Contact wells on a ring

(a) A particle on a ring of length 6 has H = −d²/dx² − Σgᵢδ(x − xᵢ) (ħ²/2m = 1), with g = (1, 1/2, 1, −2, 1/2) at the points 0, 1, 2, 3, 4. Enclose the lowest energy E₀.
(b) As in (a), with g = (1, 1/2, 1, −2, 3/2).
(c) As in (a), with g = (1, 1/2, 1, −2, 3).

Bounds are rounded outwards (lower ones down, upper ones up). Gaps and percentages come from the rounded numbers as printed.

(a) At fixed values v on the wells, the least ∫(ψ′² + κ²ψ²) is κv·Mv. A stretch of length L adds coth κL to M's diagonal at both ends and −1/sinh κL between them. So E₀ ≥ −κ² exactly when κM − diag g ≥ 0, and as no off-diagonal entry is positive it is enough that κ(Mv)ᵢ ≥ gᵢvᵢ for one positive v. Rational e^κ makes M rational.

κ = ln 3 gives (coth, 1/sinh) = (5/4, 3/4) for L = 1 and (41/40, 9/40) for L = 2. With v = (1, 1, 1, 1, 1),
  (13/10) ln 3 ≥ 1, as (Mv)₁ = 91/40 − 3/4 − 9/40 = 13/10
  ln 3 ≥ 1/2, as (Mv)₂ = −3/4 + 5/2 − 3/4 = 1
  ln 3 ≥ 1, as (Mv)₃ = −3/4 + 5/2 − 3/4 = 1
  ln 3 ≥ −2, as (Mv)₄ = −3/4 + 5/2 − 3/4 = 1
  (13/10) ln 3 ≥ 1/2, as (Mv)₅ = −9/40 − 3/4 + 91/40 = 13/10
so E₀ ≥ −ln²3 > −1.207.

κ = ln(11/5) gives (coth, 1/sinh) = (73/48, 55/48) for L = 1 and (7633/7008, 3025/7008) for L = 2. With v = (7, 7, 6, 2, 3),
  (1961/219) ln(11/5) ≥ 7, as (Mv)₁ = 42679/2336 − 385/48 − 3025/2336 = 1961/219
  (307/48) ln(11/5) ≥ 7/2, as (Mv)₂ = −385/48 + 511/24 − 55/8 = 307/48
  (127/16) ln(11/5) ≥ 6, as (Mv)₃ = −385/48 + 73/4 − 55/24 = 127/16
  −(203/48) ln(11/5) ≥ −4, as (Mv)₄ = −55/8 + 73/12 − 55/16 = −203/48
  (8819/3504) ln(11/5) ≥ 3/2, as (Mv)₅ = −21175/7008 − 55/24 + 18291/2336 = 8819/3504
so E₀ ≥ −ln²(11/5) > −0.622.

κ = ln 2 gives (coth, 1/sinh) = (5/3, 4/3) for L = 1 and (17/15, 8/15) for L = 2. Then v = (3, 3, 3, 1, 2) has Mv = (10/3, 2, 14/3, −10/3, 8/3), and κv·Mv = (10 + 6 + 14 − 10/3 + 16/3) ln 2 < 9 + 9/2 + 9 − 2 + 2 = Σgv². So E₀ ≤ −ln²2 < −0.480.

So −0.622 ≤ E₀ ≤ −0.480, a gap of 27% of |E₀|. Numerically (uncertified) E₀ ≈ −0.5175. On the same scale the lower bounds −1.207 and −0.622 miss it by 133% and 20%, and the upper by 7.2%.

(b) κ = ln(7/2) gives (coth, 1/sinh) = (53/45, 28/45) for L = 1 and (2417/2385, 392/2385) for L = 2. With v = (1, 1, 1, 1, 1),
  (670/477) ln(7/2) ≥ 1, as (Mv)₁ = 1742/795 − 28/45 − 392/2385 = 670/477
  (10/9) ln(7/2) ≥ 1/2, as (Mv)₂ = −28/45 + 106/45 − 28/45 = 10/9
  (10/9) ln(7/2) ≥ 1, as (Mv)₃ = −28/45 + 106/45 − 28/45 = 10/9
  (10/9) ln(7/2) ≥ −2, as (Mv)₄ = −28/45 + 106/45 − 28/45 = 10/9
  (670/477) ln(7/2) ≥ 3/2, as (Mv)₅ = −392/2385 − 28/45 + 1742/795 = 670/477
so E₀ ≥ −ln²(7/2) > −1.570.

κ = ln(7/3) gives (coth, 1/sinh) = (29/20, 21/20) for L = 1 and (1241/1160, 441/1160) for L = 2. With v = (11, 9, 8, 4, 12),
  (15899/1160) ln(7/3) ≥ 11, as (Mv)₁ = 32153/1160 − 189/20 − 1323/290 = 15899/1160
  (123/20) ln(7/3) ≥ 9/2, as (Mv)₂ = −231/20 + 261/10 − 42/5 = 123/20
  (191/20) ln(7/3) ≥ 8, as (Mv)₃ = −189/20 + 116/5 − 21/5 = 191/20
  −(47/5) ln(7/3) ≥ −8, as (Mv)₄ = −42/5 + 58/5 − 63/5 = −47/5
  (25353/1160) ln(7/3) ≥ 18, as (Mv)₅ = −4851/1160 − 21/5 + 8769/290 = 25353/1160
so E₀ ≥ −ln²(7/3) > −0.718.

κ = ln(9/4) gives (coth, 1/sinh) = (97/65, 72/65) for L = 1 and (6817/6305, 2592/6305) for L = 2. Then v = (3, 2, 2, 1, 3) has Mv = (26934/6305, 28/65, 172/65, −166/65, 33918/6305), and κv·Mv = (80802/6305 + 56/65 + 344/65 − 166/65 + 101754/6305) ln(9/4) < 9 + 2 + 4 − 2 + 27/2 = Σgv². So E₀ ≤ −ln²(9/4) < −0.657.

So −0.718 ≤ E₀ ≤ −0.657, a gap of 9.1% of |E₀|. Numerically (uncertified) E₀ ≈ −0.6711. On the same scale the lower bounds −1.570 and −0.718 miss it by 134% and 7.0%, and the upper by 2.1%.

(c) κ = ln 7 gives (coth, 1/sinh) = (25/24, 7/24) for L = 1 and (1201/1200, 49/1200) for L = 2. With v = (1, 1, 1, 1, 1),
  (171/100) ln 7 ≥ 1, as (Mv)₁ = 817/400 − 7/24 − 49/1200 = 171/100
  (3/2) ln 7 ≥ 1/2, as (Mv)₂ = −7/24 + 25/12 − 7/24 = 3/2
  (3/2) ln 7 ≥ 1, as (Mv)₃ = −7/24 + 25/12 − 7/24 = 3/2
  (3/2) ln 7 ≥ −2, as (Mv)₄ = −7/24 + 25/12 − 7/24 = 3/2
  (171/100) ln 7 ≥ 3, as (Mv)₅ = −49/1200 − 7/24 + 817/400 = 171/100
so E₀ ≥ −ln²7 > −3.79.

κ = ln(9/2) gives (coth, 1/sinh) = (85/77, 36/77) for L = 1 and (6577/6545, 648/6545) for L = 2. With v = (1, 1, 1, 1, 5),
  (682/595) ln(9/2) ≥ 1, as (Mv)₁ = 13802/6545 − 36/77 − 648/1309 = 682/595
  (14/11) ln(9/2) ≥ 1/2, as (Mv)₂ = −36/77 + 170/77 − 36/77 = 14/11
  (14/11) ln(9/2) ≥ 1, as (Mv)₃ = −36/77 + 170/77 − 36/77 = 14/11
  −(46/77) ln(9/2) ≥ −2, as (Mv)₄ = −36/77 + 170/77 − 180/77 = −46/77
  (65302/6545) ln(9/2) ≥ 15, as (Mv)₅ = −648/6545 − 36/77 + 13802/1309 = 65302/6545
so E₀ ≥ −ln²(9/2) > −2.27.

κ = ln 4 gives (coth, 1/sinh) = (17/15, 8/15) for L = 1 and (257/255, 32/255) for L = 2. Then v = (0, 0, 0, 0, 1) has Mv = (−32/255, 0, 0, −8/15, 182/85), and κv·Mv = (182/85) ln 4 < 3 = Σgv². So E₀ ≤ −ln²4 < −1.92.

So −2.27 ≤ E₀ ≤ −1.92, a gap of 16% of |E₀|. Numerically (uncertified) E₀ ≈ −2.166. On the same scale the lower bounds −3.79 and −2.27 miss it by 75% and 4.8%, and the upper by 11%.